Bounds on ground-state correlations in the infinite-U Hubbard model on the chain at n = 3/4

Spin-½ electrons move on an infinite one-dimensional lattice, and the operators c are projected so that no site is doubly occupied. The bonds are j–(j+1). Each site has two bonds.

  H = −Σ_bonds t T_ij,

with T_ij = Σ_σ (c†_iσ c_jσ + h.c.) and n_i = n_i↑ + n_i↓. Here t = 1. There are n = 3/4 electrons per site, and e is the ground-state energy per site. What can be proved about ⟨S_0·S_1⟩ and ⟨T_01⟩, with S_i the spin at i, and about other local means, in any ground state averaged over the translations and point symmetries of H?

Bounds and proved ranges are rounded outwards (lower ends down, upper ends up), and a tiny safety margin can shift even round values. Percentages and ratios come from the printed numbers.

Averaging also over spin rotations changes none of the means bounded here. The state's expectation values (moments) have the given density, and obey four more kinds of constraint. Minimizing and maximizing a mean over all symmetric moments that do so is a semidefinite program, whose dual certifies the range.

Positivity: ⟨O†O⟩ ≥ 0 for every O on one bond, and for all linear combinations of the following. Operators are taken from windows: those of radius 0 to 9, counted in bonds, around the sites 0 1 2 3 4 5 hold 6, 8, 10, 12, …, 22 and 24 sites. The largest supplies c_i. That of radius 6 supplies S_i; n_i; c†_i c_j; c_i c_j; ñ_i c_j; S_i c_j; S_i S_j. Here a pair i, j is a bond; ñ_i = n_i − 2/3. Adjoints and all spin components are included. Positivity is also imposed for all O on the sites 0 1 2 3 4. These involve 750 moments and give e ≥ −0.45544.

Energy: a ground state lies below every trial state. Uncorrelated sites, filled at random, have energy 0. A Fermi sea with one fixed spin direction on each site (a net spin of 0.38 per site) gives e ≤ −0.45015. Matrix-product states of bond dimension 16 and 40 give e ≤ −0.45011 and −0.45015, the last with Sᶻ = 3/8 per cell. So the moments' energy is held below −0.45015.

Stationarity: ⟨[H, O]⟩ = 0 for every number-conserving O. A search among O of low degree gave four independent equations with no new moments, raising the bound to −0.45533.

Stability: the state is a ground state of H − μN for some chemical potential μ, so ⟨O†[H − μN, O]⟩ ≥ 0. This is imposed for linear combinations of one-site operators from the window of radius 6. Since μ is unknown, they have to conserve N. For Hermitian O it is the sum rule ⟨[O, [H, O]]⟩ ≥ 0:
  O = n_0 gives 2⟨T_01⟩ ≥ 0.

The table has the proved ranges as constraints are added, and then as some are weakened again.
constraints | ⟨S_0·S_1⟩ | ⟨T_01⟩ | seconds
single bonds and energy | −0.394 to 0.132 | 0.4501 to 0.5001 | <0.1
positivity and energy | −0.255 to 0.130 | 0.4501 to 0.4555 | 6
+ stationarity | −0.246 to 0.129 | 0.4501 to 0.4554 | 7
+ stability | −0.246 to 0.129 | 0.4501 to 0.4554 | 8
no energy ceiling | −0.338 to 0.188 | −0.0001 to 0.4554 | 6
no energy ceiling and no stability | −0.338 to 0.188 | −0.4554 to 0.4554 | 7
For ⟨S_0·S_1⟩, stationarity narrows the range by 2.6%. With no ceiling it is 1.4 times as wide. For ⟨T_01⟩, stationarity narrows the range by 1.9%. With no ceiling it is 86 times as wide, and there stability cuts 50% of the range.

With all constraints, the proved ranges are these, beside uncertified values.
mean | bonds apart | proved range | best trial state | mean field
⟨T_01⟩ | 1 | 0.4501 to 0.4554 | 0.4502 | 0.4502
⟨T_02⟩ | 2 | −0.350 to 0.217 | −0.318 | −0.318
⟨T_03⟩ | 3 | −0.274 to 0.220 | 0.150 | 0.150
⟨T_04⟩ | 4 | −0.305 to 0.317 | 0.000 | 0.000
⟨S_0·S_1⟩ | 1 | −0.246 to 0.129 | 0.128 | 0.128
⟨S_0·S_2⟩ | 2 | −0.234 to 0.137 | 0.134 | 0.134
⟨S_0·S_3⟩ | 3 | −0.375 to 0.142 | 0.139 | 0.139
⟨S_0·S_4⟩ | 4 | −0.430 to 0.149 | 0.141 | 0.141
⟨n_0 n_1⟩ | 1 | 0.5072 to 0.5160 | 0.5118 | 0.5118
⟨n_0 n_2⟩ | 2 | 0.526 to 0.546 | 0.537 | 0.537
⟨n_0 n_3⟩ | 3 | 0.548 to 0.568 | 0.557 | 0.557
⟨n_0 n_4⟩ | 4 | 0.537 to 0.593 | 0.563 | 0.563

The sign of the spin correlation is left open for ⟨S_0·S_1⟩, ⟨S_0·S_2⟩, ⟨S_0·S_3⟩ and ⟨S_0·S_4⟩. The ranges exclude none of the mean-field values. The energy itself is known to 1.2% of the 0.45015 gained over the uncorrelated sites: −0.45533 ≤ e ≤ −0.45015.